²⁰F in the p1/2–s1/2–d5/2 shell model with pairing and quadrupole forces, spin 2

²⁰F is modelled as three protons and five neutrons outside an inert ¹²C core, in the finite basis of the orbits 0p1/2, 1s1/2 and 0d5/2 at ε = 0, 3.1 and 3.9 MeV. They interact only through isovector pairing of time-reversed states, with G = 0.6 MeV (so that a J = 0 pair in one orbit gains (j + ½)G), and the force −0.4 MeV·(r₁r₂/b²)² P₂(cos θ₁₂) between distinct nucleons, for oscillator orbitals of length b. Bound E, the lowest of the 660 levels with spin I = 2 and either parity.

Bounds are rounded outwards (lower ones down, upper ones up). Gaps come from the printed numbers, and each set of other percentages is rounded to sum to 100%.

Diagonal elements of the interaction V, in MeV:
p1/2–p1/2, J = 0, 1: −0.60, 0
p1/2–s1/2, J = 0, 1: 0, 0 (T = 0) and 0, 0 (T = 1)
p1/2–d5/2, J = 2, 3: 0, 0 (T = 0) and 0, 0 (T = 1)
s1/2–s1/2, J = 0, 1: −0.60, 0
s1/2–d5/2, J = 2, 3: 0.16, −0.80 (T = 0) and −0.16, 0.80 (T = 1)
d5/2–d5/2, J = 0…5: −2.92, −0.74, −0.11, 0.46, 0.56, −0.40
Between J = 0 pairs in p1/2, s1/2, d5/2, V ≈ [−0.60, −0.60, −1.04; −0.60, −0.60, −2.42; −1.04, −2.42, −2.92].

Average over all determinants of protons (p1/2)² (s1/2)¹, neutrons (p1/2)² (s1/2)² (d5/2)¹. Pair counts times means of the unrounded V, isospin 0 then 1, are 3·0 + 3·(−0.600) for p1/2–p1/2, 1.5·0 + 1.5·(−0.600) for s1/2–s1/2 and 0.5·(−0.400) + 2.5·0.400 for s1/2–d5/2, with a mean of 0 for the other 16 pairs. With Σε = 13.2, this centroid, taken without regard to spin, is 11.30.

H is the sum over 28 pairs of V + (ε₁ + ε₂)/7, whose lowest eigenvalues, with their (J, T), are at least −3.844 (0⁺, 1), −0.474 (3⁺, 0), −0.348 (1⁺, 0) and −0.160 (0⁺, 1). So E ≥ 28·(−3.844) ≥ −107.64. By Yang's bound one pair state holds at most 8·14/(2·20) = 14/5 pairs, so filling the multiplets gives E ≥ (42/5)·(−3.844) + (98/5)·(−0.474) ≥ −41.58.

Minimizing ⟨H⟩ over two-body density matrices that obey necessary conditions gives a lower bound. Coupled to good angular momentum, the matrix has 30 entries, with ⟨I²⟩ = 6 (which fixes the spin only on average) and ⟨T²⟩ ≥ 2. D, Q and G require ⟨O†O⟩ ≥ 0 for O = aa, a†a† and a†a, and T1 and T2 require ⟨O†O + OO†⟩ ≥ 0 for a†a†a† and a†a†a, in blocks labelled by the rank, parity and isospin of O. Where a row's optimum clearly violates a block not yet imposed, one is named. The last row gives up isospin averaging, to fix exactly Z = 3 valence protons.
conditions | blocks, largest size | E ≥ | gap | violated eigenvalue | time
D | 16, 3 | −62.31 | 1669% | G(1⁺, 0): −3.2 | 20 ms
DQ | 32, 3 | −62.25 | 1668% | G(1⁺, 0): −3.0 | 30 ms
DG | 36, 3 | −0.69 | 188% | Q(1⁺, 0): −0.050 | 30 ms
DQG | 52, 3 | −0.63 | 187% | T2(1/2⁺, 1/2): −0.15 | 30 ms
+T1 | 75, 8 | −0.63 | 187% | T2(1/2⁺, 1/2): −0.14 | 80 ms
+T2 | 102, 24 | 2.32 | 116% | – | 0.2 s
+sharp Z | 110, 48 | 3.42 | 89% | – | 0.8 s
From above, diagonalization in the better parity sector (1,583 states, 0.2 s) gives 7.14. So 3.42 ≤ E ≤ 7.14 MeV, with the lower bound from the +sharp Z row, whose own certificate isn't printed. Gaps to that upper bound are shares of 4.16 MeV, the trial state's gain below the centroid.

In the trial state, the DQG certificate's squares make up its gap of 7.77 MeV (G 77%, D 23%, Q under 1%). Of its 20 G blocks, these matter most. Listed, from unrounded values, are the lowest eigenvalue at the DQ optimum, the MeV lost if the block is dropped, its squares' value in the trial state, and the main transitions in its leading square.
block | eigenvalue | loss | value | transitions
(1⁺, 0) | −3.00 | 3.4 | 1.40 | 48% d5/2→d5/2, 42% s1/2→s1/2, 10% p1/2→p1/2
(3⁺, 0) | −1.59 | 2.2 | 1.86 | 45% d5/2→s1/2, 31% d5/2→d5/2, 24% s1/2→d5/2
(0⁺, 1) | −0.66 | 1.1 | 0.48 | 74% d5/2→d5/2, 22% s1/2→s1/2, 4% p1/2→p1/2
(3⁻, 0) | −1.41 | 0.91 | 0.46 | 88% d5/2→p1/2, 12% p1/2→d5/2
(2⁻, 0) | −1.41 | 0.79 | 0.44 | 88% d5/2→p1/2, 12% p1/2→d5/2
(1⁻, 0) | −2.64 | 0.41 | 0.33 | 86% s1/2→p1/2, 14% p1/2→s1/2
(0⁻, 0) | −2.64 | 0.35 | 0.15 | 86% s1/2→p1/2, 14% p1/2→s1/2
(1⁺, 1) | −1.03 | 0.11 | 0.58 | 65% d5/2→d5/2, 35% s1/2→s1/2

The orbits' occupations (uncertified), and the number of pairs in the fullest J = 0 isotriplet:
optimum | p1/2 | s1/2 | d5/2 | pairs
DQ | 1.56 | 2.00 | 4.44 | 19.49
DQG | 2.96 | 1.81 | 3.23 | 3.08
+T1 | 2.97 | 1.80 | 3.23 | 3.07
+T2 | 3.58 | 1.65 | 2.77 | 2.81
diagonalization | 2.97 | 1.80 | 3.23 | 1.84

The lowest level of each of these spins, with the same H, has these two lower bounds and upper bound:
I | DQG | +T2, proton number fixed exactly | E ≤
0 | −1.18 | 2.55 | 7.14
1 | −1.02 | 2.83 | 7.68
2 | −0.63 | 3.42 | 7.14
3 | −0.02 | 4.35 | 7.14
4 | 0.84 | 5.63 | 8.26
5 | 1.93 | 7.30 | 9.30
6 | 3.44 | 9.38 | 12.70
These figures can't order I = 1, 2, 3 or 4 against I = 0. Above the I = 0 level, I = 5 lies at 0.16 to 6.75 and I = 6 lies at 2.24 to 10.15 MeV.